Bounds on the spin states of a dimer of face-sharing t₂g ions with seven electrons

The cluster has six orbitals and seven electrons, with model parameters in eV:
- ions A and B: orbitals a, e and e′ at ε = 0; U = 2.5, J = 0.5
Each atom has Σ εᵢnᵢ + U Σ nᵢ↑nᵢ↓, plus Kanamori's (U − 5J/2)nᵢnⱼ − 2J Sᵢ·Sⱼ + J(c†ᵢ↑c†ᵢ↓cⱼ↓cⱼ↑ + h.c.) for each pair of its orbitals. The hopping −t Σσ (c†ᵢσ cⱼσ + h.c.) has t = 0.4 for A(a)–B(a); t = −0.1 for A(e)–B(e) and A(e′)–B(e′).

E(S) is this finite model's lowest energy with total spin S, measured from 11.5 eV, the rounded minimum without hopping. Which spin is lowest, and how much of the Hilbert space does a proof need?

Bounds are rounded outwards (lower ones down, upper ones up, after a tiny safety margin that can shift even round values). Unless stated otherwise, differences and percentages come from the printed numbers, and those marked ≤ are rounded up.

Write n(s) for an atom with n electrons and spin s. The atomic multiplets used below are
- A and B: 1(1/2) at 0; 2(1) at 1; 2(0) at 2 and 3.5; 3(3/2) at 3; 3(1/2) at 4.5 and 5.5; 4(1) at 8.5; 4(0) at 9.5 and 11; 5(1/2) at 15; 6(0) at 22.5

Sort the states of spin S into classes by the multiplet on each atom, merging classes that differ by a symmetry of the bond pattern. If a state's parts have lengths xₖ, then ⟨H⟩ ≥ Σ fₖxₖ² − 2Σ τₖₗxₖxₗ, where fₖ is class k's atomic energy and τₖₗ, for l < k, is the norm of the hopping between two classes. So this comparison matrix's lowest eigenvalue bounds E(S) from below. H also conserves the parity of the electron count in each of {A(a), B(a)}, {A(e), B(e)} and {A(e′), B(e′)}, so each parity sector can have its own matrix, and E(S) is at least the least of their bounds. Numerically a lowest state lies in (odd, even, even) for S = 1/2, 3/2 and 5/2. There the matrix has 11 classes for S = 1/2, five classes for S = 3/2 and one class for S = 5/2. Hopping within a class lowers f by the amount shown.

class | A B | f | τ to earlier rows, S = 1/2 | τ to earlier rows, S = 3/2 | τ to earlier rows, S = 5/2 | x² at the bound, S = 5/2 | true weight
1 | 4(1) 3(3/2) | 0 | 0.133 within | 0.267 within | 0.400 within | 1.000 | 1.000
2 | 4(0) 3(3/2) | 1 | no such state | – | no such state | – | –
3 | 4(1) 3(1/2) | 1.5 | 0.394 to 1, 0.143 within | 0.312 to 1, 0.406 to 2, 0.286 within | no such state | – | –
4 | 4(0) 3(1/2) | 2.5 | 0.405 to 3, 0.408 within | no such state | no such state | – | –
5 | 4(1) 3(1/2) | 2.5 | 0.115 to 1, 0.106 to 3, 0.194 to 4, 0.100 within | 0.0913 to 1, 0.0707 to 2, 0.212 to 3, 0.200 within | no such state | – | –
6 | 4(0) 3(1/2) | 3.5 | 0.224 to 3, 0.234 to 4, 0.184 to 5, 0.143 within | no such state | no such state | – | –
7 | 4(0) 3(1/2) | 4 | 0.100 to 5, 0.332 to 6 | no such state | no such state | – | –
8 | 5(1/2) 2(1) | 4.5 | 0.163 to 1, 0.150 to 3, 0.274 to 4, 0.141 to 5, 0.260 to 6, 0.0707 to 7 | 0.129 to 1, 0.100 to 2, 0.300 to 3, 0.283 to 5 | no such state | – | –
9 | 4(0) 3(1/2) | 5 | 0.100 to 5, 0.197 to 6, 0.0707 to 8, 0.267 within | no such state | no such state | – | –
10 | 5(1/2) 2(0) | 5.5 | 0.316 to 3, 0.331 to 4, 0.260 to 5, 0.202 to 6, 0.235 to 7, 0.139 to 9 | no such state | no such state | – | –
11 | 5(1/2) 2(0) | 7 | 0.141 to 5, 0.279 to 6, 0.189 to 9 | no such state | no such state | – | –
12 | 6(0) 1(1/2) | 11 | 0.173 to 8, 0.342 to 10, 0.231 to 11 | no such state | no such state | – | –

With their entries unrounded, the matrices' lowest eigenvalues are at least −0.2592, −0.3519 and −0.4001. Next, keep all states below a cut in f. Alone they give an upper bound. Keeping their coupling to the rest, whose own block is replaced by floors from its comparison matrix, gives a lower bound. For S = 5/2 the cuts keep 6, 6 and 6 of 6 states. The last row is a verified diagonalization, and the others took 0.3 s in all.

method | E(1/2) | E(3/2) | E(5/2)
classes by charge alone | ≥ −0.319 | ≥ −0.386 | ≥ −0.401
classes by multiplet | ≥ −0.369 | ≥ −0.432 | ≥ −0.401
classes by multiplet and parity | ≥ −0.260 | ≥ −0.352 | ≥ −0.401
cut at 1 eV | [−0.260, −0.133] | [−0.352, −0.266] | [−0.401, −0.399]
cut at 3 eV | [−0.236, −0.223] | [−0.324, −0.317] | [−0.401, −0.399]
cut at 6 eV | [−0.232, −0.231] | [−0.324, −0.323] | [−0.401, −0.399]
all states | [−0.2317, −0.2316] | [−0.3232, −0.3231] | [−0.4001, −0.3999]

For S = 5/2 the multiplet bound in the sector shown is tight to 10⁻⁶ eV before rounding. Finer classes needn't help: for S = 1/2 and 3/2, splitting the charge classes by multiplet lowers the bound. The ground state is a sextet, and the quartet is 76.7 to 77.0 meV higher. Given its upper bound, the rows down to classes by charge alone already exclude the other spins shown. Successive intervals from S = 1/2 are in the ratio 1 : 0.84, where a Heisenberg coupling gives 1 : 5/3 and pure double exchange gives equal ones.

With every hopping scaled, the bound by multiplet and parity and a numerical eigenvector give these brackets.

factor | E(1/2) | E(3/2) | E(5/2) | width/|E(5/2)|
0.25 | [−0.04063, −0.04026] | [−0.07131, −0.07087] | [−0.10001, −0.09999] | ≤0.03%
0.5 | [−0.0965, −0.0933] | [−0.1527, −0.1491] | [−0.20001, −0.19999] | ≤0.02%
1.5 | [−0.582, −0.431] | [−0.610, −0.514] | [−0.60001, −0.59999] | ≤0.01%
2 | [−1.081, −0.718] | [−0.928, −0.720] | [−0.80001, −0.79999] | ≤0.01%